Replacing an exponential by a rational function for a Gaussian well in two dimensions

(a) A particle in two dimensions has H = −∇² + V with V = −80e^(−r²) (ħ²/2m = 1). E₀ is its lowest energy. Enclose E₀ using only rational arithmetic for the lower bound.
(b) E₀ is its lowest energy with angular momentum ℓ = 3. The rest is as in (a).

Bounds are rounded outwards (lower ones down, upper ones up). Gaps and percentages come from the rounded numbers as printed.

(a) The ground state has no node, so work among radial states. Here ∇²ψ = ψ″ + ψ′/r, with weight r.

For real W(r), integrating ‖ψ′ + Wψ‖² by parts gives H = A†A + U, with A = d/dr + W and U = V + div W − W², where div W = W′ + W/r (it is enough to treat ψ that vanish near r = 0). As A†A ≥ 0, E₀ ≥ inf U, and a number lies under U if the difference can be written with no negative term. Cutting the series of e^(r²) makes the well deeper, so V may be replaced by a rational function under it.

With V ≥ −80/(1 + r²) and W = 16r/(r² + 2),
  div W − W² = −64(2r + 1)(2r − 1)/(r² + 2)²
  (r² + 1)(r² + 2)²(U + 1665/26) = 1665r⁶/26 − 411r⁴/26 + 4r²/13 + 2/13 = (r² − 1/6)²(1665r²/26 + 72/13) + 3r²/8 ≥ 0
so E₀ ≥ −1665/26 > −64.04.

With V ≥ −80/(1 + r² + r⁴/2) and W = 17r/(r² + 2),
  div W − W² = −17(17r² − 4)/(r² + 2)²
  (r² + 2)²(r⁴ + 2r² + 2)(U + 318/5) = 318r⁸/5 + 463r⁶/5 + 1102r⁴/5 − 322r²/5 + 24/5 = (25921/120)(r² − 24/161)² + 318r⁸/5 + 463r⁶/5 + 527r⁴/120 ≥ 0
so E₀ ≥ −318/5 = −63.6.

Upper bound. With the true V, ψ = e^(−ar²/2) has ⟨H⟩ = a − 80(a/(a + 1)), least near a = 7.94. For a = 8, E₀ ≤ 8 − 80(8/9) = −568/9 < −63.11.

So −63.60 ≤ E₀ ≤ −63.11, a gap of 6.2% of the kinetic energy (7.92). Numerically (uncertified) E₀ ≈ −63.126. On the same scale the lower bounds −64.04 and −63.60 miss it by 12% and 6.0%, and the upper by 0.20%.

(b) Writing ψ = r³e^(3iθ)f(r) makes f a radial function in 8 dimensions, with ∇²f = f″ + 7f′/r and weight r⁷.

For real W(r), integrating ‖f′ + Wf‖² by parts gives H = A†A + U, with A = d/dr + W and U = V + div W − W², where div W = W′ + 7W/r (it is enough to treat f that vanish near r = 0).

With V ≥ −80/(1 + r²) and W = 14r/(r² + 2),
  div W − W² = −112(r² − 2)/(r² + 2)²
  (r² + 1)(r² + 2)²(U + 28) = 28r⁶ − 52r⁴ + 16r² + 16 = 28r²(r² − 1)² + 4(r² − 3/2)² + 7 ≥ 0
so E₀ ≥ −28.

With V ≥ −80/(1 + r² + r⁴/2) and W = 16r/(r² + 2),
  div W − W² = −32(5r² − 8)/(r² + 2)²
  (r² + 2)²(r⁴ + 2r² + 2)(U + 150/7) = 150r⁸/7 − 220r⁶/7 + 76r⁴ − 736r²/7 + 304/7 = (r² − 4/5)²(150r⁴/7 + 20r²/7 + 468/7) + 16/25 ≥ 0
so E₀ ≥ −150/7 > −21.43.

With V ≥ −80/(1 + r² + r⁴/2 + r⁶/6) and W = 16r/(r² + 2),
  div W − W² = −32(5r² − 8)/(r² + 2)²
  (r² + 2)²(r⁶ + 3r⁴ + 6r² + 6)(U + 512/25) = 512r¹⁰/25 − 416r⁸/25 + 5664r⁶/25 + 4704r⁴/25 − 9024r²/25 + 2688/25 = (r² − 1/2)²(512r⁶/25 + 96r⁴/25 + 5632r²/25 + 2048/5) + (72/25)(r² − 4/3)² ≥ 0
so E₀ ≥ −512/25 = −20.48.

Upper bound. With the true V, f = e^(−ar²/2) has ⟨H⟩ = 4a − 80(a/(a + 1))⁴, least near a = 6.13. For a = 6, E₀ ≤ 24 − 80(6/7)⁴ = −46056/2401 < −19.18.

So −20.48 ≤ E₀ ≤ −19.18, a gap of 5.4% of the kinetic energy (24.2). Numerically (uncertified) E₀ ≈ −19.396. On the same scale the lower bounds −28.00, −21.43 and −20.48 miss it by 36%, 8.4% and 4.5%, and the upper by 0.89%.